How much frustration a ferromagnet on the martini lattice with the short diagonals of its nonagons survives, J = (−1, −1, −1, J₄)

Spins 1/2 sit on the infinite martini lattice with the short diagonals of its nonagons. Its 2D cell has four sites (A, B1 to B3), and B1(0,1) is B1 shifted by (0,1) cells. Each cell's 15 bonds form four symmetry classes:
class 1, J₁ = −1: B1–B2, B1–B3, B2–B3 (making triangles)
class 2, J₂ = −1: A–B1(0,1), A–B2(1,0), A–B3 (making three-arm stars)
class 3, J₃ = −1: B1–B2(1,−1), B1–B3(0,−1), B2–B3(−1,0) (short diagonals, making triangles)
class 4, J₄ > 0: A–B1, A–B1(1,0), A–B2, A–B2(0,1), A–B3(1,0), A–B3(0,1) (short diagonals, making a connected net)
H = Σ J Sᵢ·Sⱼ counts each bond once, with ħ = 1. Bound J₄*, the largest J₄ at which the fully polarized state is a ground state.

Bounds are rounded outwards (lower ones down, upper ones up), and a tiny safety margin can shift even round values. Gaps come from the printed bounds.

Let p₁, p₂, p₃, p₄ average the singlet projector Π = 1/4 − S·S by class. A cell's energy exceeds the polarized state's by 3p₁ + 3p₂ + 3p₃ − 6J₄p₄. Three spins obey aΠ₁₂ + bΠ₂₃ ≥ Π₁₃/(1/a + 1/b) for a, b > 0, like conductances in series. The path A–B3–B1 spans a class-4 bond. Sharing each ferromagnetic coupling among that path's symmetry copies gives 1/2 to its one class-1 bond and 1/2 to its one class-2 bond. So J₄* ≥ 1/(2 + 2) = 1/4.

To test a magnon, tilt the spins by small angles proportional to u = 12, −4, 5, 5 on A, B1, B2, B3, changing sign with each step along the second axis. A bond's Π is then proportional to (Δu)², and by class Σ(Δu)² is 2 × 9² = 162, 2 × 7² + 8² = 162, 2 × 1² = 2 and 2 × 7² + 2 × 16² + 2 × 17² = 1188. So J₄* ≤ (162 + 162 + 2)/1188 = 163/594 < 0.275.

This optimized state lies below the polarized one for J₄ over its entry, by interval arithmetic.
state | J₄* ≤
one magnon, with Bloch phases (120°, −120°) per cell | 0.268
A search for compact bound states of two, three or four magnons found none that beats one magnon.

Spread the coefficients of 3p₁ + 3p₂ + 3p₃ − 6J₄p₄ over a cluster to make an operator W, perhaps with added terms whose weights cancel over equivalent places. If W ≥ 0, then summing its symmetry copies shows that no state lies below the polarized one, so J₄* ≥ J₄. Here is one of 12 clusters tried with tuned weights, the best trade-off of bound and simplicity in its size range:
I, B1 with three of its seven neighbours and two further sites: B1, A(0,−1), B2, B3, B2(1,0), B3(−1,0)
The table has the best J₄ at which a search by Newton's method certified each, to 0.001, with the number of free weights in brackets.
cluster | sites | equal weights | tuned weights | added pair terms | added four-site terms | gap relative to 0.268 | seconds
I | 6 | 0.199 | 0.267 (1) | none free | none free | 0.37% | <0.1

At J₄ = 0.26, number the sites of I from 1 to 6 and share out these weights evenly:
Π, class 1, total 3: 3.4 over 1–3, 1–4; −0.4 over 3–4
Π, class 2, total 3: 3 over 1–2
Π, class 3, total 3: 3 over 3–6, 4–5
Π, class 4, total −1.56: −1.56 over 2–3, 2–4
Interval Cholesky factorization proves W ≥ 0.019 outside the polarized multiplet, where it vanishes, so J₄* ≥ 0.26. The table's 0.267 comes from a separate certificate at that J₄, with the weights tuned to seven decimals.

The best lower bound is the table's entry for I with tuned weights, whose certificate isn't printed. So 0.267 ≤ J₄* ≤ 0.268. The two sides are only 0.001 apart.